Classical spins with Kitaev and pseudo-dipolar terms on the honeycomb lattice, with J₁, K₁, J₂ and P₂

The infinite honeycomb lattice consists of the integer points (x, y) with x − y not divisible by 3, with metric R² = x² + xy + y². Each site has a classical unit vector S in three dimensions, and each pair of class 1 has the energy J₁ S·S′ + K₁ S_γS′_γ and each pair of class 2 has the energy J₂ S·S′ + P₂(n·S)(n·S′). For the separation (x, y) from S to S′, n is the shortest integer vector along (x + y, −x, −y), and γ is the axis on which n vanishes.

class | R² | example | pairs per site
1 | 1 | (1,0) to (0,1) | 3/2
2 | 3 | (2,0) to (0,1) | 3

Bound the ground-state energy per site, E₀, for (J₁, K₁, J₂, P₂) = (−3, 3, −3, 1), (1, −4, −3, −1), (4, −4, −3, 2) and (4, −5, 2, −1).

Decimal bounds are rounded outwards (lower ones down, upper ones up). Gaps come from the printed bounds.

The Luttinger–Tisza method relaxes |S| = 1 on every site to ⟨|S|²⟩ = 1 on average. The energy is then a quadratic form in Fourier modes, so E₀ ≥ min λ(k), where λ is the lowest eigenvalue of Λ = ½ Σ M e^(ik·r), summed over the separations r from one sublattice to another, with M the matrix of a bond S·MS′. Here k·r = ux + vy, and the sublattices are those of (0,1) and (1,0). The nonzero upper entries are
Λ(1x,1x) = Λ(2x,2x) = J₂(cos(2u−v) + cos(u+v) + cos(u−2v)) + P₂(cos(2u−v) + 4cos(u+v) + cos(u−2v))
Λ(1x,1y) = Λ(2x,2y) = −P₂(2cos(2u−v) + 2cos(u+v) − cos(u−2v))
Λ(1x,1z) = Λ(2x,2z) = P₂(cos(2u−v) − 2cos(u+v) − 2cos(u−2v))
Λ(1x,2x) = (1/2)J₁(e^(i(u−v)) + e^(iv) + e^(−iu)) + (1/2)K₁ e^(i(u−v))
Λ(1y,1y) = Λ(2y,2y) = J₂(cos(2u−v) + cos(u+v) + cos(u−2v)) + P₂(4cos(2u−v) + cos(u+v) + cos(u−2v))
Λ(1y,1z) = Λ(2y,2z) = −P₂(2cos(2u−v) − cos(u+v) + 2cos(u−2v))
Λ(1y,2y) = (1/2)J₁(e^(i(u−v)) + e^(iv) + e^(−iu)) + (1/2)K₁ e^(iv)
Λ(1z,1z) = Λ(2z,2z) = J₂(cos(2u−v) + cos(u+v) + cos(u−2v)) + P₂(cos(2u−v) + cos(u+v) + 4cos(u−2v))
Λ(1z,2z) = (1/2)J₁(e^(i(u−v)) + e^(iv) + e^(−iu)) + (1/2)K₁ e^(−iu)

Symmetric points of the zone, with some exact eigenvalues, are:
k₁ = (0°, 0°): (6J₂ − 3J₁ − K₁)/2, (3J₁ + K₁ + 6J₂)/2, (6J₂ + 18P₂ − 3J₁ − K₁)/2 (×2), (3J₁ + K₁ + 6J₂ + 18P₂)/2 (×2)
k₂ = (120°, 0°): (−K₁ − 3J₂ − 9P₂)/2, (K₁ − 3J₂ − 9P₂)/2, and four more
k₃ = (120°, 60°): (−J₁ − K₁ − 2J₂ − 18P₂)/2, (J₁ + K₁ − 2J₂ − 18P₂)/2, and four more

For (−3, 3, −3, 1), the largest singular value of M is 3 in class 1 and 3 in class 2, so term by term E₀ ≥ −(3/2)·3 − 3·3 = −27/2.
In floating point, λ = −12, −3/2, −6 at the symmetric points. The least found is −12, at k₁. A grid of N steps along each reciprocal period misses at most B(2π/N)²/8, where B sums bounds on Λ's second derivatives in those phases. With B = 65/3, the grids N = 8, 64, 8192 (refined only where needed, in interval arithmetic) each have the least λ = −12, and so prove E₀ ≥ −13.7, −12.027, −12.0001, in 0.2 s.
Parallel spins along (−1,−1,−1) have energies per site, coupling by coupling, of (−9/2, 3/2, −9, 0) and E = −12. So −12.0001 ≤ E₀ ≤ −12. Relative to the size of the upper bound, the gaps were 13% (terms) and 0.00083% (Luttinger–Tisza, all from the grid and rounding).

For (1, −4, −3, −1), the largest singular value of M is 3 in class 1 and 9 in class 2, so term by term E₀ ≥ −(3/2)·3 − 3·9 = −63/2.
Here λ = −37/2, 3.7396, −1.8723 at the symmetric points. The least found is −37/2, at k₁. With B = 332/9, the grids N = 8, 64, 8192 each have the least λ = −37/2, and so prove E₀ ≥ −21.4, −18.545, −18.5001.
Parallel spins along (−1,1,0) have energies (3/2, −2, −9, −9) and E = −37/2. So −18.5001 ≤ E₀ ≤ −37/2. The gaps were 70% (terms) and 0.00054% (Luttinger–Tisza, all from the grid and rounding).

For (4, −4, −3, 2), the largest singular value of M is 4 in class 1 and 9 in class 2, so term by term E₀ ≥ −(3/2)·4 − 3·9 = −33.
Here λ = −13, −13/2, −15 at the symmetric points. The least found is −91/6, at k = (56.8°, −56.8°). With B = 380/9, the grids N = 8, 64, 8192 have the least λ = −15, −15.1615, −15.16667, and so prove E₀ ≥ −18.3, −15.213, −15.1667, in 0.1 s. The eigenvector there is linearly polarized.
Collinear spins with periods (1,1), (3,−3), pointing along [0,−1,1] at (1,0), (2,0); [0,1,−1] at (0,1), (0,2), have energies (2, −2, 3, −18) and E = −15. So −15.1667 ≤ E₀ ≤ −15. The gaps were 120% (terms) and 1.1% (Luttinger–Tisza).

For (4, −5, 2, −1), the largest singular value of M is 4 in class 1 and 4 in class 2, so term by term E₀ ≥ −(3/2)·4 − 3·4 = −18.
Here λ = −13/2, −4.1134, −8.8166 at the symmetric points. The least found is −8.8166, at k₃. With B = 67/3, the grids N = 8, 64, 8192 each have the least λ = −8.8166, and so prove E₀ ≥ −10.6, −8.844, −8.8167, in 0.1 s.
Collinear spins with periods (1,1), (3,−3), pointing along [−1952,309,309] at (1,0), (0,1); [1952,−309,−309] at (2,0), (0,2), have energies (−2, −2.26137, −2, −2.55525) and E ≤ −8.8166. So −8.8167 ≤ E₀ ≤ −8.8166. The gaps were 104% (terms) and 0.0011% (Luttinger–Tisza, all from the grid and rounding).